Enclosing the natural occupation numbers of 3-borylpyridine

3-Borylpyridine, C₅H₆BN, is the planar ring N–CH–C(BH₂)–CH–CH–CH, numbered 1 to 6 in that order, with B7 on C3. The ring atoms lie on a circle in the yz plane, with z pointing from its centre to N1 and numbers increasing from +z towards +y, and outside bonds are radial (120° angles within substituents). It has N1–C2 = 1.33, C2–C3 = 1.42, C3–C4 = 1.41, C4–C5 = 1.39, C5–C6 = 1.40, C6–N1 = 1.33, C3–B7 = 1.55, C–H = 1.09 and B–H = 1.19 Å. Ĥ is the Coulomb Hamiltonian of 6 π electrons (42 more are frozen) in 7 orbitals: π₁² π₂² π₃² of Hartree–Fock (RHF) in cc-pVDZ, and the 4 virtual π combinations closest to the STO-3G space. Its rounded integrals define a finite-basis problem, not the continuum one. Energies are in mEh, with totals counted from E(RHF) = −271.971 Eh. The Fock levels are π₁ −542 (28% on N1), π₂ −385 (34% on C4), π₃ −352 (27% on C5), π₄ 142 (46% on B7), π₅ 216 (30% on C2), π₆ 295 (41% on B7) and π₇ 461 (24% on C3). Percentages are uncertified weights of orbitals on atoms and, below, of vectors in excitations i → a of the RHF determinant (only the largest are listed).

ψ is the lowest of 490 ¹A′ states (in Cs), and n₁ ≥ … ≥ n₇ are the eigenvalues of its spin-summed one-electron density matrix. Given sharp floors L under its energy and β under the next level, bound them from the energies E and occupations of trial states φ: the normalized Møller–Plesset wavefunctions through a given order. Bounds are rounded outwards. Widths are taken from the printed bounds; other table entries, intermediate steps and diagnostics use unrounded values.

As an exception, sums of occupations come from their rounded bounds. The margin (±) from Weyl's inequality is rounded up.

The second ¹A′ level (26% π₂ → π₄), rounded down, is β = 164. A verified Cholesky factorization of Ĥ − β plus a rank-one term proves that only ψ lies below it (this step needs the whole matrix, and is not timed below). A converged Temple bound gives L ≈ −68.0351. By Eckart, the angle between φ and ψ has sin²θ ≤ (E − L)/(β − L). Half of any orbital's occupation is a probability, sin²α, and no measurement separates two states by more than their angle, so α moves by at most θ. By min–max this holds for each n_k.

Order 2 lies 4.8751 above L, so θ ≤ arcsin √(4.8751/232.035) ≈ 0.1455. Its n₄ = 0.0467 has α = 0.1534, so ψ's lies between 2 sin²(0.1534 − θ) and 2 sin²(0.1534 + θ), in [0.0001, 0.1734]. Its n₃ = 1.9540 has α = 1.4185, so ψ's lies between 2 sin²(1.4185 − θ) and 2 sin²(1.4185 + θ), in [1.827, 2]. Weyl's inequality with the trace distance gives only n₄ = 0.0467 ± 0.290, which does not even prove it positive. The last column divides by the uncertified true n₄ = 0.0794.
φ | dimension | ms to find φ | E − L | θ ≤ | true θ (uncertified) | n₃ of φ | of ψ | n₄ of φ | of ψ | width/n₄
RHF | 1 | <0.1 | 68.0 | 0.573 | 0.31 | 2 | [1.413, 2] | 0 | [0, 0.587] | 7.4
order 1 | 91 | 2 | 15.4 | 0.261 | 0.16 | 1.9745 | [1.733, 2] | 0.0259 | [0, 0.268] | 3.4
order 2 | 420 | 3 | 4.88 | 0.146 | 0.093 | 1.9540 | [1.827, 2] | 0.0467 | [0.0001, 0.1734] | 2.2
order 3 | 490 | 4 | 1.57 | 0.0825 | 0.052 | 1.9405 | [1.871, 1.984] | 0.0602 | [0.016, 0.130] | 1.4
order 4 | 490 | 5 | 0.489 | 0.0460 | 0.029 | 1.9320 | [1.894, 1.962] | 0.0687 | [0.039, 0.107] | 0.86
order 6 | 490 | 7 | 0.0397 | 0.0131 | 0.0077 | 1.9240 | [1.913, 1.934] | 0.0767 | [0.066, 0.088] | 0.28
order 8 | 490 | 9 | 0.00227 | 0.00314 | 0.0016 | 1.9216 | [1.9191, 1.9241] | 0.0790 | [0.0765, 0.0815] | 0.063

With order 8's θ ≤ 0.00314:
occupation | φ's natural orbital | in φ | α | in ψ
n₁ | 95% π₁ | 1.9648 | 1.4378 | [1.9631, 1.9665]
n₂ | 53% π₃ | 1.9246 | 1.3754 | [1.9221, 1.9270]
n₃ | 50% π₂ | 1.9216 | 1.3715 | [1.9191, 1.9241]
n₄ | 87% π₅ | 0.0790 | 0.2000 | [0.0765, 0.0815]
n₅ | 57% π₄ | 0.0762 | 0.1965 | [0.0738, 0.0787]
n₆ | 83% π₇ | 0.0322 | 0.1273 | [0.0306, 0.0339]
n₇ | 53% π₆ | 0.0015 | 0.0278 | [0.00121, 0.00191]

The weak occupations, from n₄ on, add up to [0.182, 0.197], while 6 less the others gives [0.182, 0.196]. Between 0.02 and 1.98, a common rule for choosing active orbitals, lie n₁ to n₆, and provably no others. Lowering L by 0.1 would widen n₄ to [0.063, 0.097], by 1 to [0.035, 0.138] and by 10 to [0, 0.311].